Ground-state bootstrap of three planar rotors with ferromagnetic coupling

The angles φⱼ have period 2π, and nⱼ = −i ∂/∂φⱼ has no cut-off. H = n₁² + n₂² + n₃² + V, with
  V = −3 cos(φ₁ − φ₂) − 3 cos(φ₂ − φ₃) − cos 3φ₁ − cos 3φ₂ − cos 3φ₃.
Bound the ground energy E₀ on both sides.

Bounds are rounded outwards (lower ones down, upper ones up). Gaps and growth factors come from the printed numbers.

The ground state is invariant under (φ₁, φ₂, φ₃) → (−φ₁, −φ₂, −φ₃) and (φ₁, φ₃) → (φ₃, φ₁). For an angle θ, write i[H, θ] = 2κm with [θ, m] = i, and V′ = i[m, V]. The stationarity of m sin tθ is the recursion 2κt⟨m cos tθ m⟩ = ⟨V′ sin tθ⟩ − ½κt³⟨cos tθ⟩. For instance, at t = 1:
  θ = 3φ₁: κ = 9, m = (1/3)n₁, V′ = sin(φ₁ − φ₂) + sin 3φ₁
    ⟨m cos θ m⟩ = (1 − 9⟨cos 3φ₁⟩ + ⟨cos(2φ₁ + φ₂)⟩ − ⟨cos(4φ₁ − φ₂)⟩ − ⟨cos 6φ₁⟩)/36
  θ = φ₁ − φ₂: κ = 2, m = 0.5n₁ − 0.5n₂, V′ = 3 sin(φ₁ − φ₂) − 1.5 sin(φ₂ − φ₃) + 1.5 sin 3φ₁ − 1.5 sin 3φ₂
    ⟨m cos θ m⟩ = (6 + 3⟨cos(φ₁ − φ₃)⟩ − 4⟨cos(φ₁ − φ₂)⟩ + 3⟨cos(2φ₁ + φ₂)⟩ + 3⟨cos(φ₁ + 2φ₂)⟩ − 6⟨cos(2φ₁ − 2φ₂)⟩ − 3⟨cos(φ₁ − 2φ₂ + φ₃)⟩ − 3⟨cos(4φ₁ − φ₂)⟩ − 3⟨cos(φ₁ − 4φ₂)⟩)/16
  θ = 3φ₂: κ = 9, m = (1/3)n₂, V′ = −sin(φ₁ − φ₂) + sin(φ₂ − φ₃) + sin 3φ₂
    ⟨m cos θ m⟩ = (1 + ⟨cos(φ₁ + 2φ₂)⟩ − 9⟨cos 3φ₂⟩ + ⟨cos(2φ₂ + φ₃)⟩ − ⟨cos(φ₁ − 4φ₂)⟩ − ⟨cos(4φ₂ − φ₃)⟩ − ⟨cos 6φ₂⟩)/36

For a real periodic F, H is the local energy ε = (H exp F)/exp F plus a positive form in the operators ∂ⱼ − ∂ⱼF. Take
  F = 0.45 cos(φ₁ − φ₂) + 0.45 cos(φ₂ − φ₃) + 0.11 cos 3φ₁ + 0.12 cos 3φ₂ + 0.11 cos 3φ₃
  ∂₁F = −0.45 sin(φ₁ − φ₂) − 0.33 sin 3φ₁
  ∂₂F = 0.45 sin(φ₁ − φ₂) − 0.45 sin(φ₂ − φ₃) − 0.36 sin 3φ₂
  ∂₃F = 0.45 sin(φ₂ − φ₃) − 0.33 sin 3φ₃
  ε = −0.5787 − 0.2025 cos(φ₁ − φ₃) − 2.1 cos(φ₁ − φ₂) − 2.1 cos(φ₂ − φ₃) − 0.01 cos 3φ₁ − 0.1485 cos(2φ₁ + φ₂) − 0.162 cos(φ₁ + 2φ₂) + 0.08 cos 3φ₂ − 0.162 cos(2φ₂ + φ₃) − 0.1485 cos(φ₂ + 2φ₃) − 0.01 cos 3φ₃ + 0.2025 cos(2φ₁ − 2φ₂) + 0.2025 cos(φ₁ − 2φ₂ + φ₃) + 0.2025 cos(2φ₂ − 2φ₃) + 0.1485 cos(4φ₁ − φ₂) + 0.162 cos(φ₁ − 4φ₂) + 0.162 cos(4φ₂ − φ₃) + 0.1485 cos(φ₂ − 4φ₃) + 0.05445 cos 6φ₁ + 0.0648 cos 6φ₂ + 0.05445 cos 6φ₃
A sum of squares proves ε ≥ −4.7, so E₀ ≥ −4.7.

At level L, an operator O combines products of up to L of V's exponentials, and of up to L − 1 with one nⱼ. Every state has ⟨O†O⟩ ≥ 0, and the ground state is stationary and has ⟨O†[H, O]⟩ ≥ 0 too. The least and greatest ⟨H⟩ that they allow bound E₀, by exactly checked semidefinite duals. The gap is from the lower bound to the best trial energy, relative to the energy gained from V, −E₀ ≈ 3.20.

L | operators | lower, from ⟨O†O⟩ alone | lower | upper | gap | seconds
1 | 14 | −4.22 | −3.73 | none | 0.17 | 0.1
2 | 94 | −3.232 | −3.219 | 2.95 | 0.0069 | 10

Trial states give E₀ ≤ −2.83 (a product state) and E₀ ≤ −3.197 (all |nⱼ| ≤ 9). With constraints left out at level 2:

restriction | lower | distance from the best trial energy grows by
no exponential multiplies an nⱼ | −3.271 | ×3.4
only multiples of one term's angle | −3.274 | ×3.5
no new operator uses 3φ₁ or 3φ₃ | −3.281 | ×3.8

The constraints bound other means too. The last two columns are uncertified.

mean of | certified at level 2, with ⟨H⟩ ≤ the trial energy | an optimum of ⟨O†O⟩ ≥ 0 at level 1 | product state
cos(φ₁ − φ₂) | [0.722, 0.751] | 0.75 | 0.72
cos 3φ₁ | [0.153, 0.201] | 0.38 | 0.24
cos 3φ₂ | [0.170, 0.253] | 0.42 | 0.32
n₁² | [0.482, 0.578] | 0.44 | 0.68

Second-order perturbation theory gives −4.67, which is provably too low. The harmonic approximation min V + ½Σω, with min V ≈ −9 and ω ≈ 4.24, 4.90, 6, gives −1.43, which is provably too high.